The transverse-field Ising model on a 12-site fragment of the simple cubic lattice, at Γ = 1.5

With Pauli matrices on 12 sites, H = C − Γ Σ Xᵢ and C = Σ J ZᵢZⱼ over 17 bonds:
J = 2 on 2–3, 3–7, 4–5, 5–7, 6–8, 6–10, 8–9, 10–11
J = 1 on 2–6, 4–6, 7–9, 7–11
J = −1 on 1–3, 1–5, 6–7, 8–12, 10–12
Bound the lowest energy E₀.

Bounds are rounded outwards (lower ones down, upper ones up), and the values g(b) are rounded down before they are summed. Errors come from the printed bounds.

C is least, −23, in 2 configurations, such as {1,3,5,6,9,11} down, which frustrates 6–7. So −23 − 12×1.5 = −41 ≤ E₀ ≤ −23. Give each site half of its bonds' energy, of size at most ½Σ|J|. Xᵢ anticommutes with that, so E₀ ≥ −2×√(1.5² + 1²) − 4×√(1.5² + 1.5²) − 4×√(1.5² + 2.5²) − 2×√(1.5² + 3.5²) ≥ −31.369.

No off-diagonal element is positive, so E₀ ≥ min Hψ/ψ over configurations, for any ψ > 0 (Barta). Take ψ = r^(C/2) with r = 0.766. If flipping site i raises C by 2bᵢ, then Hψ/ψ = Σ g(bᵢ) with g(b) = −b/2 − 1.5×0.766ᵇ, which is at least −3.733 at b = 7, −2.896 at 5, −2.175 at 3, −1.881 at 2, −1.649 at 1, −1.5 at 0, −1.459 at −1, −1.557 at −2, −1.838 at −3, −3.188 at −5, −6.194 at −7. The worst configuration at 7 of the 22 values of C:
C | configurations | down spins of the worst | Hψ/ψ
−23 | 2 | {1,3,5,6,9,11} | 6g(5) + 4g(3) + 2g(2) ≥ −29.838
−19 | 4 | {2,4,7,8,10} | 4g(5) + 6g(3) + g(2) + g(−2) ≥ −28.072
−17 | 10 | {1,3,5,6,9} | 4g(5) + 4g(3) + 2g(2) + g(1) + g(−3) ≥ −27.533
−7 | 324 | {1,3,5,9} | 3g(5) + g(3) + 2g(2) + 3g(1) + 2g(−3) + g(−5) ≥ −26.436
1 | 492 | {1,3,5,7,9,11} | 2g(2) + 8g(1) + 2g(−7) ≥ −29.342
7 | 324 | {2,4,6,8,9,10} | g(2) + 5g(1) + 2g(−1) + g(−2) + 2g(−5) + g(−7) ≥ −27.171
23 | 2 | {2…11} | 2g(−2) + 4g(−3) + 6g(−5) ≥ −29.594
The other 15 values of C give at least −28.796, so Barta's bound is E₀ ≥ −29.838.

The eigenvector certifies −26.94866 ≤ E₀ ≤ −26.94865. It has mean X ≈ 0.44, and weight ≈ 0.52 on the 2 minima of C. Optimized Barta and Rayleigh bounds, with sizes counted after symmetry, and errors from that upper end relative to the 3.94865 that it gains below −23:
  log ψ ∝ C (1 parameter): −29.808 (72%) and −25.860 (28%)
  a weight per bond (5 parameters): −29.347 (61%) and −26.309 (16%)
  + ZᵢZⱼ at distance 2 (12 parameters): −27.557 (15%) and −26.765 (4.7%)
  + all ZᵢZⱼ (19 parameters): −27.357 (10%) and −26.840 (2.8%)
  + any function of each bᵢ (25 parameters, 0.2 s): −27.139 (4.8%) and −26.898 (1.3%)
Minimizing ⟨H⟩ subject only to ⟨O†O⟩ ≥ 0 needs no enumeration. It gives −27.498 (14%; 61 moments) with O spanned by 1 and single Paulis, −27.498 (14%; 115 moments) with bond ZZ too and −26.993 (1.1%; 614 moments, 0.6 s) with all bond strings.

The two simple lower bounds at other fields, each retuned, with wC shared out among the sites and the rest bounded by C's minimum:
Γ | w | anticommutation ≥ | r | Barta ≥ | E₀ ≤
0.25 | 0.3 | −24.27 | 0.58 | −23.47 | −23.11
1 | 1 | −28.09 | 0.7154 | −26.62 | −24.75
3 | 1 | −44.59 | 0.8568 | −43.27 | −39.57
10 | 1 | −122.97 | 0.9516 | −122.40 | −121.02